# A lower bound from local energies: one C–C π bond and one C–O π bond of crotonaldehyde with its C1–C2–C3–C4 dihedral at 150°

Crotonaldehyde (C₄H₆O, SMILES C/C=C/C=O, with its heavy atoms numbered from the left), turned about its C2–C3 bond so that the dihedral C1–C2–C3–C4 is 150° (from 180°). Bond lengths in Å: C2–C3 1.33; C4–O 1.21. We keep 4 electrons in 4 atom-centred combinations of RHF/6-31G orbitals, and freeze the other 34. They are 1 = p(C2), 2 = p(C3), 3 = p(C4), 4 = p(O). Only the Coulomb integrals (pp|qq) are kept, and the mean field of the others is included in h. Off-diagonal elements of h that are smaller than 20 millihartree are dropped.

H = Σ h_pq E_pq + ½ Σ (pq|rs) (E_pq E_rs − δ_qr E_ps), where E_pq = a†_p↑ a_q↑ + a†_p↓ a_q↓. It is defined by these rounded integrals, in units of 10 millihartree, with h_pq = h_qp and (pq|rs) = (qp|rs) = (rs|pq). Any others are zero.
h11 = −101, h22 = −121, h33 = −129, h44 = −144, h12 = −15, h23 = −13, h24 = 2, h34 = −17
(11|11) = 62, (11|22) = 33, (11|33) = 20, (11|44) = 14, (22|22) = 62, (22|33) = 31, (22|44) = 21, (33|33) = 65, (33|44) = 37, (44|44) = 82

Proved bounds are rounded outwards, and the gaps between them come from the printed numbers. Means, estimates and other approximate numbers below are rounded one at a time, so a list of them can miss its exact total in the last digit, and one that shows as zero may just be small. The bounds and gains that are used to compare choices come from unrounded coefficients, so a proof with rounded ones can differ from them. Choices that are combined are tuned again together, so their gains do not simply add.

The aim is to bound the lowest energy E with two up and two down electrons from below, using only a guess at the sizes of the ground state's amplitudes.

## A trial state

For an upper bound use a Gutzwiller state ψ. Start from the determinant with these molecular orbitals, given as unnormalized combinations of orbitals 1 to 4:
two electrons in each of (−2, 0, 9, 20) and (20, 16, 5, 0)
Expand it in occupations of the original orbitals, and multiply each term by g_p for every doubly occupied p, with g = (0.45, 0.9, 0.9, 0.45).
Let z1 be the number of electrons in orbital 1 minus one, m1 its up electrons minus its down electrons, and so on. Summing exactly over the determinants of ψ gives, after rounding,
⟨z⟩ ≈ (−0.08, 0.02, −0.21, 0.26)
⟨z²⟩ ≈ (0.30, 0.32, 0.37, 0.37)
The off-diagonal elements of h contribute −62.4784 to its energy and the rest of H −322.0916, both rounded up, so E ≤ −384.57.

## One square for each pair of determinants

Choose any positive number u_I for each determinant I. If H connects I and J by the element t, take the vector v = u_J |I⟩ ± u_I |J⟩, with the sign of t. The nonnegative operator |t| v v†/(u_I u_J) has that same element, and has |t| u_J/u_I and |t| u_I/u_J on its diagonal. Subtracting one of these for every such pair leaves a diagonal operator, with the values
e_I = H_II − Σ_J |H_IJ| u_J/u_I, summed over J ≠ I.
So E is at least the lowest of these local energies, which is Barta's inequality. The off-diagonal elements of H are the h_pq, for an electron that moves between p and q. Measure the local energies from −339, the lowest H_II, and write a determinant by what each orbital holds.

Taking every u = 1 gives Gershgorin's bound.

The lowest local energies are those of these determinants, and of any with the same sum:
|↑↓↑↓⟩: 0 − 2·17 − 2·15 − 2·13 = −90
|↑↓↓↑⟩: 0 − 2·17 − 2·15 − 2·2 = −68
|↑↓02⟩: 14 − 2·17 − 2·15 − 13 − 2 = −65
So E ≥ −339 − 90 = −429. The mean local energy, weighted by u², is about −20.92.
That mean is the energy of u itself when the signs are ignored, so no choice of u can give a bound above it.

## Improving the guess

Raising u for a determinant raises its own local energy and lowers its neighbours'. So u should grow where the local energy is lowest. Take u to be a product of factors g^f, like a Jastrow factor, where each f is a simple function of the occupations. These are the families to try:
- each orbital's charge: z1, z2, z3, z4
- Gutzwiller factors: z1², z2², z3², z4²
- spins across the strong hops: m1 m2, m2 m3, m3 m4
- charges across the strong hops: z1 z2, z2 z3, z3 z4
- both ends of a strong hop charged: z1² z2², z2² z3², z3² z4²
- other pairs of charges: z1 z3, z1 z4, z2 z4
- other coupled spins: m2 m4
A family is promising if it accounts for much of the variation in the local energy. So each round shows the share of its variance, weighted by u², that a least-squares fit gains from the family. But the bound depends only on the lowest local energies, so a family helps only if it tells those determinants from their neighbours. The last column is the lowest local energy with that family added, when all the g are tuned to make it highest (computed, not proved). We take the best by that column, for up to four rounds. After each choice we tune the g with a preference for values near 1, round them, and then adjust them in steps of 0.01 to raise the bound. That preference, as well as the rounding, can leave the bound below the value in the table.

## Round 1

| family | share of the variance | lowest local energy |
| --- | --- | --- |
| each orbital's charge | 20% | −90.0 |
| Gutzwiller factors | 36% | −73.4 |
| spins across the strong hops | 26% | −66.3 |
| charges across the strong hops | 20% | −77.6 |
| both ends of a strong hop charged | 13% | −77.7 |
| other pairs of charges | 62% | −90.0 |
| other coupled spins | 1% | −78.2 |

Take spins across the strong hops. Tuning, rounding and adjusting the g gives
u = 0.85^(m1 m2) · 0.88^(m2 m3) · 0.88^(m3 m4)

The lowest local energies are those of these determinants, and of any with the same sum, where the ratios are shown rounded:
|↑↓↓↑⟩: 0 − 34·1.000 − 30·0.966 − 4·0.850 ≈ −66.38
|↑↓↑↓⟩: 0 − 34·0.7744 − 30·0.7480 − 26·0.6582 ≈ −65.88
|0202⟩: 37 − 60·1.1364 − 30·1.1765 ≈ −66.48
So E ≥ −339 − 66.48 = −405.48. The mean local energy, weighted by u², is about −25.86.

## Round 2

| family | share of the variance | lowest local energy |
| --- | --- | --- |
| each orbital's charge | 21% | −56.5 |
| Gutzwiller factors | 18% | −62.4 |
| charges across the strong hops | 19% | −57.7 |
| both ends of a strong hop charged | 3% | −58.4 |
| other pairs of charges | 49% | −54.2 |
| other coupled spins | 2% | −63.0 |

Take other pairs of charges. Tuning, rounding and adjusting the g gives
u = 0.65^(m1 m2) · 0.89^(m2 m3) · 0.81^(m3 m4) · 1.67^(z1 z3) · 2.49^(z1 z4) · 1.64^(z2 z4)

The lowest local energies are those of these determinants, and of any with the same sum, where the ratios are shown rounded:
|↑↓↓↑⟩: 0 − 34·0.9101 − 30·0.7303 − 4·0.3607 ≈ −54.30
|↑↓02⟩: 14 − 17·1.3872 − 17·1.0988 − 15·0.7149 − 15·0.5910 − 13·0.3963 − 2·0.6500 ≈ −54.30
|↑0↓2⟩: 25 − 13·2.5231 − 17·1.6400 − 15·0.7400 − 2·2.7723 − 2·0.9702 ≈ −54.27
So E ≥ −339 − 54.31 = −393.31. The mean local energy, weighted by u², is about −41.34.

## Round 3

| family | share of the variance | lowest local energy |
| --- | --- | --- |
| each orbital's charge | 57% | −51.8 |
| Gutzwiller factors | 8% | −52.3 |
| charges across the strong hops | 8% | −52.3 |
| both ends of a strong hop charged | 4% | −53.5 |
| other coupled spins | 7% | −54.2 |

Take each orbital's charge. Tuning, rounding and adjusting the g gives
u = 0.68^(m1 m2) · 0.89^(m2 m3) · 0.72^(m3 m4) · 1.35^(z1 z3) · 2.12^(z1 z4) · 1.73^(z2 z4) · 0.94^(z1) · 0.94^(z2) · 0.96^(z3) · 1.16^(z4)

The lowest local energies are those of these determinants, and of any with the same sum, where the ratios are shown rounded:
|↑↓↓↑⟩: 0 − 30·0.76404 − 17·0.97753 − 17·0.66951 − 2·0.39241 − 2·0.25768 ≈ −52.22
|↑↓02⟩: 14 − 17·1.2915 − 17·1.0230 − 15·0.7491 − 15·0.6173 − 13·0.4014 − 2·0.5510 ≈ −52.16
|↑0↓2⟩: 25 − 13·2.49 − 17·1.43 − 15·0.92 − 2·2.55 − 2·0.77 ≈ −52.12
So E ≥ −339 − 52.23 = −391.23. The mean local energy, weighted by u², is about −44.04.

## Round 4

| family | share of the variance | lowest local energy |
| --- | --- | --- |
| Gutzwiller factors | 11% | −47.2 |
| charges across the strong hops | 11% | −47.2 |
| both ends of a strong hop charged | 5% | −48.9 |
| other coupled spins | 10% | −47.6 |

Take Gutzwiller factors. Tuning, rounding and adjusting the g gives
u = 0.66^(m1 m2) · 0.92^(m2 m3) · 0.66^(m3 m4) · 1.87^(z1 z3) · 3.27^(z1 z4) · 1.9^(z2 z4) · 0.81^(z1) · 0.88^(z2) · 0.98^(z3) · 1.45^(z4) · 1.13^(z1²) · 0.86^(z2²) · 0.88^(z3²) · 1.1^(z4²)

The lowest local energies are those of these determinants, and of any with the same sum, where the ratios are shown rounded:
|↑↓↓↑⟩: 0 − 17·1.0275 − 15·0.7574 − 15·0.6417 − 17·0.4693 − 2·0.3884 − 2·0.1431 ≈ −47.50
|20↑↓⟩: 31 − 15·1.8411 − 15·1.5583 − 17·0.8700 − 17·0.4692 − 13·0.3243 − 2·0.1703 ≈ −47.31
|0202⟩: 37 − 30·1.3208 − 34·0.9736 − 26·0.4502 ≈ −47.43
So E ≥ −339 − 47.5 = −386.5. The mean local energy, weighted by u², is about −46.38.

## Where the slack is

The bound is about 1.93 below the upper bound. In ψ the squares account for 1.18 of that, and local energies above the lowest for 0.75. A perfect u would make all the local energies equal, and give about −385.51 (computed, not proved), which is the lowest energy if every off-diagonal element of H is made negative. The rest of the way to E is the price of ignoring the signs, which can't all be favourable around every loop of moves.

## Result

So −386.50 ≤ E ≤ −384.57 is proved for this Hamiltonian. The window is 1.93 wide (about 19 millihartree). Diagonalizing in floating point gives E ≈ −384.75, which isn't part of the proof.

# The same method for one C–C π bond and one C–O π bond of crotonaldehyde with its C1–C2–C3–C4 dihedral at 95°

Crotonaldehyde (C₄H₆O, SMILES C/C=C/C=O, with its heavy atoms numbered from the left), turned about its C2–C3 bond so that the dihedral C1–C2–C3–C4 is 95° (from 180°). Bond lengths in Å: C2–C3 1.33; C4–O 1.21. We keep 4 electrons in 4 atom-centred combinations of RHF/6-31G orbitals, and freeze the other 34. They are 1 = p(C2), 2 = p(C3), 3 = p(C4), 4 = p(O). Only the Coulomb integrals (pp|qq) are kept, and the mean field of the others is included in h.

H = Σ h_pq E_pq + ½ Σ (pq|rs) (E_pq E_rs − δ_qr E_ps), where E_pq = a†_p↑ a_q↑ + a†_p↓ a_q↓. It is defined by these rounded integrals, in units of 10 millihartree, with h_pq = h_qp and (pq|rs) = (qp|rs) = (rs|pq). Any others are zero.
h11 = −94, h22 = −122, h33 = −131, h44 = −146, h12 = −9, h23 = −14, h24 = 2, h34 = −17
(11|11) = 60, (11|22) = 33, (11|33) = 21, (11|44) = 15, (22|22) = 59, (22|33) = 32, (22|44) = 21, (33|33) = 64, (33|44) = 37, (44|44) = 81

The aim is to bound the lowest energy E with two up and two down electrons from below, using only a guess at the sizes of the ground state's amplitudes.

## A trial state

For an upper bound use a Gutzwiller state ψ. Start from the determinant with these molecular orbitals, given as unnormalized combinations of orbitals 1 to 4:
two electrons in each of (−3, 0, 8, 20) and (19, 20, 8, −1)
Expand it in occupations of the original orbitals, and multiply each term by g_p for every doubly occupied p, with g = (0.35, 0.85, 0.9, 0.45).
Summing exactly over the determinants of ψ gives, after rounding,
⟨z⟩ ≈ (−0.24, 0.13, −0.21, 0.32)
⟨z²⟩ ≈ (0.32, 0.34, 0.40, 0.40)
The off-diagonal elements of h contribute −53.529 to its energy and the rest of H −319.906, both rounded up, so E ≤ −373.43.

## One square for each pair of determinants

The off-diagonal elements of H are the h_pq, for an electron that moves between p and q. Measure the local energies from −334, the lowest H_II, and write a determinant by what each orbital holds.

Taking every u = 1 gives Gershgorin's bound.

The lowest local energies are those of these determinants, and of any with the same sum:
|↑↓↑↓⟩: 0 − 2·17 − 2·14 − 2·9 = −80
|↑↓02⟩: 12 − 2·17 − 2·9 − 14 − 2 = −56
|0202⟩: 22 − 2·17 − 2·14 − 2·9 = −58
So E ≥ −334 − 80 = −414. The mean local energy, weighted by u², is about −16.50.

## Improving the guess

Take u to be a product of factors g^f, like a Jastrow factor, where each f is a simple function of the occupations. These are the families to try:
- each orbital's charge: z1, z2, z3, z4
- Gutzwiller factors: z1², z2², z3², z4²
- spins across the strong hops: m1 m2, m2 m3, m3 m4
- charges across the strong hops: z1 z2, z2 z3, z3 z4
- both ends of a strong hop charged: z1² z2², z2² z3², z3² z4²
- other pairs of charges: z1 z3, z1 z4, z2 z4
- other coupled spins: m2 m4
The last column is the lowest local energy with that family added, when all the g are tuned to make it highest (computed, not proved).

## Round 1

| family | share of the variance | lowest local energy |
| --- | --- | --- |
| each orbital's charge | 31% | −80.0 |
| Gutzwiller factors | 35% | −69.8 |
| spins across the strong hops | 20% | −64.5 |
| charges across the strong hops | 14% | −73.1 |
| both ends of a strong hop charged | 12% | −73.1 |
| other pairs of charges | 53% | −80.0 |
| other coupled spins | 1% | −66.9 |

Take spins across the strong hops. Tuning, rounding and adjusting the g gives
u = 0.86^(m1 m2) · 0.85^(m2 m3) · 1.04^(m3 m4)

The lowest local energies are those of these determinants, and of any with the same sum, where the ratios are shown rounded:
|↑↓↑↓⟩: 0 − 34·0.8840 − 28·0.7602 − 18·0.7310 ≈ −64.50
|↑↓↓↑⟩: 0 − 34·1.2235 − 18·1.0118 − 4·1.0522 ≈ −64.02
|0202⟩: 22 − 28·1.1765 − 34·0.9615 − 18·1.1628 ≈ −64.56
So E ≥ −334 − 64.57 = −398.57. The mean local energy, weighted by u², is about −17.82.

## Round 2

| family | share of the variance | lowest local energy |
| --- | --- | --- |
| each orbital's charge | 33% | −52.7 |
| Gutzwiller factors | 26% | −59.0 |
| charges across the strong hops | 12% | −53.8 |
| both ends of a strong hop charged | 6% | −54.2 |
| other pairs of charges | 43% | −49.0 |
| other coupled spins | 3% | −59.7 |

Take other pairs of charges. Tuning, rounding and adjusting the g gives
u = 0.67^(m1 m2) · 0.87^(m2 m3) · 0.84^(m3 m4) · 1.71^(z1 z3) · 2.02^(z1 z4) · 1.39^(z2 z4)

The lowest local energies are those of these determinants, and of any with the same sum, where the ratios are shown rounded:
|↑↓↑↓⟩: 0 − 34·0.7308 − 28·0.4896 − 18·0.5829 ≈ −49.05
|↑↓02⟩: 12 − 17·1.3684 − 17·1.0357 − 9·0.7884 − 14·0.4820 − 9·0.5694 − 2·0.6700 ≈ −49.18
|0↑↓2⟩: 18 − 14·2.068 − 17·1.028 − 9·1.264 − 14·0.366 − 2·2.092 ≈ −49.11
So E ≥ −334 − 49.18 = −383.18. The mean local energy, weighted by u², is about −33.09.

## Round 3

| family | share of the variance | lowest local energy |
| --- | --- | --- |
| each orbital's charge | 64% | −46.8 |
| Gutzwiller factors | 11% | −47.4 |
| charges across the strong hops | 11% | −47.4 |
| both ends of a strong hop charged | 9% | −47.3 |
| other coupled spins | 8% | −48.9 |

Take each orbital's charge. Tuning, rounding and adjusting the g gives
u = 0.82^(m1 m2) · 0.86^(m2 m3) · 0.68^(m3 m4) · 1.16^(z1 z3) · 1.95^(z1 z4) · 1.85^(z2 z4) · 0.94^(z1) · 0.91^(z2) · 0.91^(z3) · 1.25^(z4)

The lowest local energies are those of these determinants, and of any with the same sum, where the ratios are shown rounded:
|↑↓↑↓⟩: 0 − 17·0.80330 − 28·0.47954 − 17·0.42573 − 9·0.72845 − 9·0.68269 ≈ −47.02
|↑↓02⟩: 12 − 17·1.2449 − 17·0.9207 − 9·0.8736 − 9·0.7697 − 14·0.4432 − 2·0.5970 ≈ −47.00
|↑0↓2⟩: 23 − 14·2.2561 − 17·1.3468 − 9·1.0680 − 2·2.0772 − 2·0.8732 ≈ −46.99
So E ≥ −334 − 47.03 = −381.03. The mean local energy, weighted by u², is about −35.60.

## Round 4

| family | share of the variance | lowest local energy |
| --- | --- | --- |
| Gutzwiller factors | 10% | −41.5 |
| charges across the strong hops | 10% | −41.5 |
| both ends of a strong hop charged | 7% | −44.3 |
| other coupled spins | 9% | −41.9 |

Take Gutzwiller factors. Tuning, rounding and adjusting the g gives
u = 0.71^(m1 m2) · 0.87^(m2 m3) · 0.76^(m3 m4) · 1.7^(z1 z3) · 2.43^(z1 z4) · 1.65^(z2 z4) · 0.67^(z1) · 0.97^(z2) · 1.02^(z3) · 1.51^(z4) · 0.86^(z1²) · 0.91^(z2²) · 0.92^(z3²) · 0.95^(z4²)

The lowest local energies are those of these determinants, and of any with the same sum, where the ratios are shown rounded:
|↑↓↓↑⟩: 0 − 17·1.1303 − 17·0.5157 − 9·0.9246 − 9·0.4411 − 2·0.5059 − 2·0.2088 ≈ −41.70
|0202⟩: 22 − 34·0.8810 − 18·1.0769 − 28·0.5147 ≈ −41.75
|↑0↓2⟩: 23 − 14·2.234 − 17·1.079 − 9·1.068 − 2·1.977 − 2·0.760 ≈ −41.71
So E ≥ −334 − 41.75 = −375.75. The mean local energy, weighted by u², is about −40.30.

## Where the slack is

The bound is about 2.32 below the upper bound. In ψ the squares account for 1.25 of that, and local energies above the lowest for 1.07. A perfect u would make all the local energies equal, and give about −374.52 (computed, not proved), which is the lowest energy if every off-diagonal element of H is made negative. The rest of the way to E is the price of ignoring the signs, which can't all be favourable around every loop of moves.

## Result

So −375.75 ≤ E ≤ −373.43 is proved for this Hamiltonian. The window is 2.32 wide (about 23 millihartree). Diagonalizing in floating point gives E ≈ −373.71, which isn't part of the proof.